Eight impenetrable particles of unequal masses

Point particles of masses 1, 1, 1, 1, 3, 3, 3 and 1 keep that order in a hard box of length 1. H = −Σ(1/mᵢ)∂ᵢ², and ψ vanishes at every contact, so this is a billiard in an 8-simplex. Bound its ground energy E, in units of π².

Bounds are rounded outwards (lower ones down, upper ones up). Percentages come from the printed bounds.

Equal masses m are free fermions with E = 204/m, and adding mass lowers E, so 68 ≤ E ≤ 204.

Let s₀, …, s₈ be the gaps. Their product φ is positive, and its local energy Hφ/φ, whose minimum is a lower bound (Barta), is 2/(s₀s₁) + 2/(s₁s₂) + 2/(s₂s₃) + 2/(s₃s₄) + 2/(3s₄s₅) + 2/(3s₅s₆) + 2/(3s₆s₇) + 2/(s₇s₈). Apply AM–GM with the weights (7, 5, 6, 6, 3, 4, 3, 8)/42. The resulting monomial is least at s = (7, 12, 11, 12, 9, 7, 7, 11, 8)/84, so π²E ≥ 8×42³/(5⁵·6¹²·7²⁸·8¹⁶·9¹⁵·11²²·12²⁸)^(1/42), or E ≥ 91.16.

Dropping the kinetic energy of every (k + 1)-th particle turns it into a wall that may stand anywhere. A block between walls costs e/length², and by Hölder the blocks together cost at least (Σ∛e)³. Unequal blocks are triangles and tetrahedra, certified by finite elements. Their e and all cube roots are rounded down.

k | frozen particles | blocks' masses and e | cost
1 | 1, 3, 5, 7 | (1) 1; (1) 1; (3) 1/3; (1) 1 | (1 + 1 + 0.693 + 1)³ ≥ 50.36
1 | 2, 4, 6, 8 | (1) 1; (1) 1; (3) 1/3; (3) 1/3 | (1 + 1 + 0.693 + 0.693)³ ≥ 38.82
2 | 1, 4, 7 | (1, 1) 5; (3, 3) 5/3; (1) 1 | (1.709 + 1.185 + 1)³ ≥ 59.04
2 | 2, 5, 8 | (1) 1; (1, 1) 5; (3, 3) 5/3 | (1 + 1.709 + 1.185)³ ≥ 59.04
2 | 3, 6 | (1, 1) 5; (1, 3) 3.111; (3, 1) 3.111 | (1.709 + 1.459 + 1.459)³ ≥ 99.06
3 | 1, 5 | (1, 1, 1) 14; (3, 3, 1) 7.330 | (2.410 + 1.942)³ ≥ 82.42
3 | 2, 6 | (1) 1; (1, 1, 3) 10.12; (3, 1) 3.111 | (1 + 2.163 + 1.459)³ ≥ 98.73
3 | 3, 7 | (1, 1) 5; (1, 3, 3) 7.330; (1) 1 | (1.709 + 1.942 + 1)³ ≥ 100.6
3 | 4, 8 | (1, 1, 1) 14; (3, 3, 3) 14/3 | (2.410 + 1.671)³ ≥ 67.96

Each particle moves in k of its k + 1 rows, so E ≥ 50.36 + 38.82 ≥ 89.18, E ≥ (59.04 + 59.04 + 99.06)/2 ≥ 108.5 and E ≥ (82.42 + 98.73 + 100.6 + 67.96)/3 ≥ 116.5. From above, try Πsᵃ, with a power a for each gap.

gap | adjacent Σ1/m | a | Σ(1/m)/(2a − 1) | mean s
s₀ | 1 | 5/4 | 2/3 | 3.5/35.5 = 0.099
s₁ | 1 + 1 = 2 | 7/4 | 4/5 | 4.5/35.5 = 0.127
s₂ | 1 + 1 = 2 | 7/4 | 4/5 | 4.5/35.5 = 0.127
s₃ | 1 + 1 = 2 | 7/4 | 4/5 | 4.5/35.5 = 0.127
s₄ | 1 + 1/3 = 4/3 | 3/2 | 2/3 | 4/35.5 = 0.113
s₅ | 1/3 + 1/3 = 2/3 | 5/4 | 4/9 | 3.5/35.5 = 0.099
s₆ | 1/3 + 1/3 = 2/3 | 5/4 | 4/9 | 3.5/35.5 = 0.099
s₇ | 1/3 + 1 = 4/3 | 3/2 | 2/3 | 4/35.5 = 0.113
s₈ | 1 | 5/4 | 2/3 | 3.5/35.5 = 0.099

With Σ(2a + 1) = 35.5 and the fourth column's sum, Dirichlet's integral gives π²E ≤ 34.5×33.5×(268/45)/4. A polynomial factor improves on it:

degree | terms | E ≤ | excess over 116.5 | time
0 | 1 | 174.4 | 50% | 8 ms
1 | 9 | 172.7 | 48% | 9 ms
2 | 45 | 159.5 | 37% | 10 ms
3 | 165 | 156.3 | 34% | 70 ms

So 116.5 ≤ E ≤ 156.3, where the lower bound is that of k = 3. The last trial state has the mean gaps (0.102, 0.131, 0.132, 0.131, 0.114, 0.090, 0.090, 0.111, 0.099).